A particle in a polyiamond of 26 triangles

·· ·· ·· ▼A ▲B ·· ·· ··
·· ▲C ▼D ▲E ▼F ▲G ▼H ··
▲I ▼J ▲K ▼L ▲M ▼N ▲O ··
▼P ▲Q ▼R ▲S ▼T ▲U ▼V ▲W
·· ▼X ▲Y ▼Z ·· ·· ·· ··

These equilateral triangles of side 1 are joined along their common edges. Bound the lowest eigenvalue λ₁ of the continuum −∇² with hard walls. How fast do the bounds converge?

Bounds are rounded outwards (lower ones down, upper ones up), and the tabulated levels μ are rounded down. Gaps and errors come from the printed numbers.

The area is 13√3/2, so Faber–Krahn gives λ₁ ≥ 1.613. Along the three lattice directions, chord lengths ℓ are at most (4, 4, 4) in N; (4, 4, 3) in F, G, K, L, M, Q, R, S and T; (4, 3, 3) in E, I, J and P. Each chord costs at least π²/ℓ², |∇ψ|² is 2/3 of the three squared derivatives' sum, and no triangle, listed or not, has a smaller Σ1/ℓ² than the first, so λ₁ ≥ (2π²/3)(1/16 + 1/16 + 1/16) ≥ 1.233.

Crouzeix–Raviart functions are linear on each triangle and match only at edge midpoints. Their lowest level μ obeys μu = 16u − 4s, where s sums u over the other edges of an edge's two triangles. By Collatz–Wielandt, the largest s/u for any positive u on the 31 inner edges bounds μ from below:

edge | u | s | s/u ≤
AB | 10 | 35 | 3.500
BF | 35 | 10 + 61 + 52 = 123 | 3.515
CD | 23 | 35 + 47 = 82 | 3.566
CJ | 35 | 23 + 34 + 68 = 125 | 3.572
DE | 47 | 23 + 61 + 82 = 166 | 3.532
EF | 61 | 35 + 47 + 82 + 52 = 216 | 3.541
EL | 82 | 47 + 61 + 91 + 93 = 292 | 3.561
FG | 52 | 35 + 61 + 31 + 58 = 185 | 3.558
GH | 31 | 52 + 58 = 110 | 3.549
GN | 58 | 52 + 31 + 78 + 45 = 206 | 3.552
IJ | 34 | 35 + 18 + 68 = 121 | 3.559
IP | 18 | 34 + 30 = 64 | 3.556
JK | 68 | 35 + 34 + 91 + 82 = 242 | 3.559
KL | 91 | 82 + 68 + 82 + 93 = 325 | 3.572
KR | 82 | 68 + 91 + 60 + 72 = 291 | 3.549
LM | 93 | 82 + 91 + 78 + 81 = 332 | 3.570
MN | 78 | 58 + 93 + 81 + 45 = 277 | 3.552
MT | 81 | 93 + 78 + 69 + 49 = 289 | 3.568
NO | 45 | 58 + 78 + 24 = 160 | 3.556
OV | 24 | 45 + 25 + 14 = 84 | 3.500
PQ | 30 | 18 + 60 + 29 = 107 | 3.567
QR | 60 | 82 + 30 + 29 + 72 = 213 | 3.550
QX | 29 | 30 + 60 + 13 = 103 | 3.552
RS | 72 | 82 + 60 + 69 + 44 = 255 | 3.542
ST | 69 | 81 + 72 + 44 + 49 = 246 | 3.566
SZ | 44 | 72 + 69 + 16 = 157 | 3.569
TU | 49 | 81 + 69 + 25 = 175 | 3.572
UV | 25 | 24 + 49 + 14 = 87 | 3.480
VW | 14 | 24 + 25 = 49 | 3.500
XY | 13 | 29 + 16 = 45 | 3.462
YZ | 16 | 44 + 13 = 57 | 3.563

So μ ≥ 16 − 4×25/7 = 12/7, from CJ, KL and TU. Liu's bound 1/λ₁ ≤ 1/μ + (0.1893h)² allows for what such functions miss on triangles of side h. With h = 1 it gives λ₁ ≥ 1.615. From above, take a continuous piecewise linear ψ with these values on the lattice with h = 1/2, where dots lie on the wall:

             ·   ·   ·
               ·   1   ·
         ·   ·   ·   3   ·   ·   ·
       ·   6   9  10   8   3   ·
     ·   8  14  17  15   9   ·
   ·   8  16  20  20  15   8   ·
 ·   5  13  19  20  17  11   5   ·
   ·   7  14  16  13   9   5   2   ·
     ·   7  10   8   ·   ·   ·   ·   ·
       ·   4   4   ·
         ·   ·   ·

With Σψ² = 4979 and Σψψ′ = 13077 over neighbouring pairs, λ₁ ≤ 32(14937 − 13077)/(14937 + 13077) ≤ 2.125. On finer meshes, the same two methods give:

h | edges | μ | lower | upper | gap/upper | time
1/2 | 140 | 1.9180 | 1.8856 | 2.1170 | 11% | 8 ms
1/4 | 592 | 1.967998 | 1.95936 | 2.03363 | 3.7% | 20 ms
1/8 | 2432 | 1.98553 | 1.98332 | 2.00817 | 1.2% | 40 ms
1/16 | 9856 | 1.991818 | 1.991262 | 1.999939 | 0.43% | 0.4 s (also bounding λ₂ to λ₅)

Given λ₂ ≥ 4.31 from the last mesh, Lehmann–Goerisch with 2073 quartic functions narrows this to 1.995540 ≤ λ₁ ≤ 1.995570.

Against λ₁ ≈ 1.995555, halving h divides the lower bound's error by 3.04, 2.96 and 2.85 in turn, and the upper bound's by 3.19, 3.02 and 2.88. The widest corner is 300°, where ψ grows as r^(3/5), so the factor should tend to 2^(6/5) = 2.30 rather than 4.